Bose–Hubbard model on the zigzag chain at filling 3/4

Each site of the infinite zigzag chain (short bonds join i to i + 1, and long bonds i to i + 2) holds any number of bosons, n = b†b. A site has 2 short bonds and 2 long bonds.
H = −Σ_short K_ij − ¼ Σ_long K_ij + Σ u_i, with K_ij = b_i†b_j + h.c. and u = (3/2)n(n − 1).
Bound e, the lowest energy per site at mean density ⟨n⟩ = 3/4.

Bounds and percentage ranges are rounded outwards (lower ends down, upper ends up). Gaps and other percentages come from the printed numbers.

Anderson's bound writes H as a sum of overlapping cluster Hamiltonians h, each at least its lowest level. A chemical potential handles the density: replacing u by v = u + 1.22n shifts e by 0.915. Each h conserves N = Σ n, so small N can be diagonalized (levels at or near the minimum are rounded down, to certified floors). For the tail of large N, h is bounded by a sum of one-site floors, since ±K_ij ≤ n_i + n_j.
A short bond has h = −K₁₂ + 0.4(v₁ + v₂). On |1, 1⟩, |2, 0⟩ (symmetrized) it is [0.976, −2; −2, 2.176]. For N = 0…2 the lowest levels are 0, −0.5121, −0.5121. For whole n the floor is 0.6n² − 1.112n ≥ 0.7n − 1.224 on each end, so h ≥ 0.7N − 2.448, which is at least −0.348 from N = 3 on.
A long bond has 1/4 times the h of a short bond.
So e ≥ −0.915 − 0.5121 − 0.1281 ≥ −1.556.

For the star of bonds around a site, let h be 0.57u + 0.47n at the centre, plus the mean of 0.35u + 0.47n − K over its 2 short neighbours, plus the mean of 0.08u + 0.13n − 0.25K over its 2 long neighbours. For N = 0…6 the lowest levels are 0, −0.394, −0.564, −0.6211, −0.62, −0.568, −0.464, and none is below −0.312 from there to N = 10. For whole n the floor is 0.855n² − 1.635n ≥ 0.3n − 1.08 on the centre, 0.2625n² − 0.5275n ≥ 0.3n − 0.605 on each of 2 tips and 0.06n² − 0.12n ≥ 0.3n − 0.72 on each of 2 tips, so h ≥ 0.3N − 3.73, which is at least −0.43 from N = 11 on. The stars add up to H with u replaced by u + 1.07n, so e ≥ −0.8025 − 0.6211 ≥ −1.424.

Trial states bound e from above. The best Gutzwiller product of one-site states that was found has probabilities P(0), P(1), … ≈ 0.382, 0.496, 0.114, 0.008, <0.001, … with |⟨b⟩| = 0.83. From its unrounded amplitudes, on-site energy 0.4224 and hopping −1.713 give e ≤ −1.290. Products of clusters of 2 sites, holding 1/2 of the short bonds, give −1.308. Matrix-product states of bond dimension 2, 4, 8 and 12 give −1.356, −1.366, −1.367 and −1.367.

In the table, a cluster's bonds first have equal weights within a class, each with its share of its ends. Then each u, n and bond gets its own weight. The chemical potential is optimized for every entry. Sectors up to the listed N (lower for a row's smaller clusters) are certified one by one, on symmetric states, which hold the lowest level by Perron–Frobenius. A double star is a bond and every bond that touches it. A star's rim is the bonds among its tips. 'With all neighbours' adds every adjacent site, and all bonds among them. An asterisk means that the tail's floor is reached, so a higher N could do better. Gaps from the reweighted bounds to −1.367 are relative to T = 1.73, the size of the hopping energy in the matrix-product state.
clusters | sites | N ≤ | states in the largest sector | e ≥ (equal) | e ≥ (reweighted) | gap | seconds
bonds | 2, 2 | 24 | 13 | −1.556 | −1.556 | 11% | 0.2
triangles | 3 | 6 | 16 | −1.484 | −1.483 | 6.7% | 0.08
two triangles on one bond | 4 | 7 | 60 | −1.457 | −1.453 | 5.0% | 0.1
stars | 5 | 10 | 336 | −1.425 | −1.423 | 3.2% | 0.5
stars with their rims | 5 | 8 | 255 | −1.422 | −1.416 | 2.8% | 0.2
6 consecutive sites | 6 | 12 | 3108 | −1.408 | −1.401 | 2.0% | 1
double stars | 6, 7 | 17 | 50556 | −1.406 | −1.395 | 1.6% | 31
triangles with all neighbours | 7 | 17 | 50556 | −1.403 | −1.394 | 1.6% | 24
bonds with all neighbours | 6, 7 | 17 | 50556 | −1.407 | −1.394 | 1.6% | 21
8 consecutive sites | 8 | 15 | 85272 | −1.401 | −1.391* | 1.4% | 30

For the 8 consecutive sites, leaving the weights of n, of u or of the bonds unoptimized gives −1.393, −1.400 or −1.400. With all weights free, also making equivalent sites agree on every P(n) up to n = 4 gives −1.390. Thus −1.390 ≤ e ≤ −1.367, and the Gutzwiller bound is too high by 4.4% to 5.8% of T.

With the hopping scaled by s, using reweighted 6 consecutive sites:
s | e ≥ | Gutzwiller e ≤ | its largest |⟨b⟩|
1/4 | −0.222 | −0.171 | 0.62
1/2 | −0.568 | −0.482 | 0.76
3/4 | −0.972 | −0.871 | 0.81
5/4 | −1.843 | −1.724 | 0.84
3/2 | −2.292 | −2.168 | 0.85
2 | −3.202 | −3.069 | 0.85
As e is concave in s, the true hopping energy at s = 1 is at least (−3.202 + 1.367)/1 = −1.835 and at most (−1.367 + 0.568)/0.5 = −1.598.